Second-order bounds on the spin population of Ti in triplet TiH⁺

TiH⁺ has a bond of 1.70 Å, with z pointing from Ti to H. Ĥ is the Coulomb Hamiltonian of 4 electrons (18 more are frozen) in 7 orbitals: 6σ² 1δ¹ 3π¹ of Hartree–Fock (ROHF) in def2-TZVP, and the 4 virtual combinations closest to the MINAO space. Its rounded integrals define a finite-basis problem, not the continuum one. Energies are in Eh, with totals counted from E(ROHF) = −848.724 Eh. The spin-averaged Fock levels are 6σ −0.587 (69% on H), 1δ −0.317/−0.040, 3π −0.307/−0.053, 7σ −0.173 (94% on Ti) and 8σ 0.025 (78% on Ti). Percentages are uncertified weights of orbitals on atoms and, below, of vectors in excitations i → a of the ROHF determinant (only the largest are listed).

ψ is the lowest of 55 ³B₂ states (in C₂v), and A is the spin population of Ti, n↑ − n↓ on that atom for the largest S_z. Operators are projected on these states. Atomic orbitals are the valence MINAO functions, projected on the active orbitals and Löwdin-orthogonalized. Enclose ⟨A⟩ in ψ with a width quadratic in the error of the trial states φ: Ritz vectors in the Hartree–Fock determinant's Krylov spaces. A sharp floor under the second level may be used. Bounds are rounded outwards. Widths are taken from the printed bounds; other table entries, intermediate steps and diagnostics use unrounded values.

As exceptions, shares of the width and ratios quoted in the text come from the printed numbers. The bound s on the sine of φ's angle to ψ is rounded up.

The one-electron matrix of n↑ has the rounded eigenvalues 0, 1 (×6). Filling the unrounded ones from either end with 3 up spins and 1 down spin gives A₋ = 1 ≤ A ≤ A₊ = 3. The second ³B₂ level (62% other fillings of 1δ¹ 3π¹), rounded down, is β = −0.001. A verified Cholesky factorization of Ĥ − β plus a rank-one term proves that only ψ lies below it (this step needs the whole matrix, and is not timed below). Let E and a be the means in φ, r = (Ĥ − E)φ, σ = ‖r‖ and f = (A − a)φ. By Temple and Eckart, the sine of φ's angle to ψ is at most s = σ/√(σ² + (β − E)²).

For x ⊥ φ, subtracting [Ĥ, |x⟩⟨φ| − |φ⟩⟨x|] from A leaves ⟨A⟩ unchanged since ψ is an eigenstate (the hypervirial theorem). In φ, the mean becomes a′ = a − 2⟨r, x⟩ and the spread ρ = ‖f − Kx‖, where K is Ĥ − E projected off φ. Splitting ψ along and across φ then puts ⟨A⟩ between a′ ∓ 2sρ + s²(A∓ − a′ ∓ 2σ‖x‖), and solving Kx ≈ f removes the term linear in s.

Krylov 16 has E = −0.0169 and σ = 7.678×10⁻⁵, so s = 7.678×10⁻⁵/√(7.678×10⁻⁵² + 0.0159²) ≈ 0.00483. It has a = 2.0483838, ‖f‖ = 0.4931 and ⟨r, f⟩ = −4.91×10⁻⁶. On f, K has mean 0.24704 and root mean square 0.25138, so the best multiple is x = (0.24704/0.25138²) f = 3.91 f, with ρ = 0.4931×√(1 − (0.24704/0.25138)²) ≈ 0.0912. With x minimizing ρ among m vectors f, Kf, …:
m | ms | ρ | ‖x‖ | a′ | 2sρ | lower | upper
0 | – | 0.493 | 0 | 2.0483838 | 0.00476 | 2.0435 | 2.0532
1 | 0.9 | 0.0912 | 1.93 | 2.0484222 | 0.000881 | 2.0475 | 2.0494
2 | 2 | 0.0490 | 2.01 | 2.0484250 | 0.000473 | 2.04792 | 2.04893
4 | 3 | 0.0104 | 2.08 | 2.0484282 | 0.000100 | 2.04830 | 2.04856
8 | 5 | 0.00229 | 2.09 | 2.0484271 | 2.21×10⁻⁵ | 2.048380 | 2.048472
16 | 8 | 0.000113 | 2.10 | 2.0484271 | 1.09×10⁻⁶ | 2.048401 | 2.048451

At m = 16 the bounds are 2.0484271 − 1.09×10⁻⁶ − 2.33×10⁻⁵×(1.048 + 0.00032) and 2.0484271 + 1.09×10⁻⁶ + 2.33×10⁻⁵×(0.952 + 0.00032). The two terms in ρ are then 4.4% of the width, against 98% at m = 0. The last x is 59% 6σ → 8σ, 32% 6σ → 7σ and 5.4% 6σ → 1δ, and its largest contributions to a′ − a are 4.5×10⁻⁵ (6σ → 8σ), −1.1×10⁻⁵ (6σ → 7σ) and 8.3×10⁻⁶ (6σ 1δ → 7σ 8σ).

Diagonalization gives 2.048427, from which these errors are counted. Trial states that give no bound, or are all but exact, are left out. Each row uses the first m within 15% of its best width (before clipping to A's range), and the last column divides its width by 0.0484, the distance from ROHF's 2.0000 to the uncertified true 2.0484 (A₋ or A₊ marks a bound no better than that):
φ | dimension | σ | s | error of a | of the last a′ | width at m = 0 | m used | lower | upper | relative width
Krylov 2 | 2 | 0.0304 | 0.960 | −0.034 | −0.0014 | 2.0 | 2 | A₋ | A₊ | 41
Krylov 4 | 4 | 0.0174 | 0.797 | 0.013 | −0.0020 | 2.0 | 2 | 1.2 | 2.8 | 33
Krylov 6 | 6 | 0.00713 | 0.432 | 0.0041 | 5.7×10⁻⁵ | 1.3 | 4 | 1.83 | 2.25 | 8.7
Krylov 8 | 8 | 0.00637 | 0.384 | −0.0073 | −0.00043 | 1.1 | 4 | 1.88 | 2.21 | 6.8
Krylov 12 | 12 | 0.00223 | 0.139 | 0.0023 | 1.1×10⁻⁵ | 0.32 | 4 | 2.025 | 2.070 | 0.93
Krylov 16 | 16 | 7.68×10⁻⁵ | 0.00483 | −4.3×10⁻⁵ | 3.5×10⁻⁸ | 0.0097 | 16 | 2.048401 | 2.048451 | 0.0010

From Krylov 4 to Krylov 16, s falls 170-fold, the plain width 210-fold and the corrected one 32000-fold. The ROHF value, 2.000000, is first excluded by Krylov 12, and Krylov 16 proves that correlation in this space raises ⟨A⟩ by 0.048401 to 0.048451. Of the uncertified shift, 0.0484, changes of spin occupation (chiefly 6σ −0.002, 1δ −0.014, 7σ +0.012 and 8σ +0.006) supply −0.0032. The other 0.0516 is off-diagonal, A_pq times the spin density matrix, with its largest term from 6σ–8σ (2×0.396×0.0551 ≈ 0.044).

Changing Ti–H from 1.70 Å, with new orbitals, Krylov 16 gives:
Ti–H | ROHF | range | s | m | ρ | a′ | lower | upper
1.50 Å | 2 | [1, 3] | 0.0053 | 16 | 7.3×10⁻⁵ | 2.045877 | 2.045847 | 2.045905
1.90 Å | 2 | [1, 3] | 0.0061 | 16 | 0.00025 | 2.056040 | 2.055998 | 2.056078
2.00 Å | 2 | [1, 3] | 0.0090 | 16 | 0.00021 | 2.06219 | 2.06210 | 2.06228

So ⟨A⟩ rises at each step from 1.50 Å to 2.00 Å.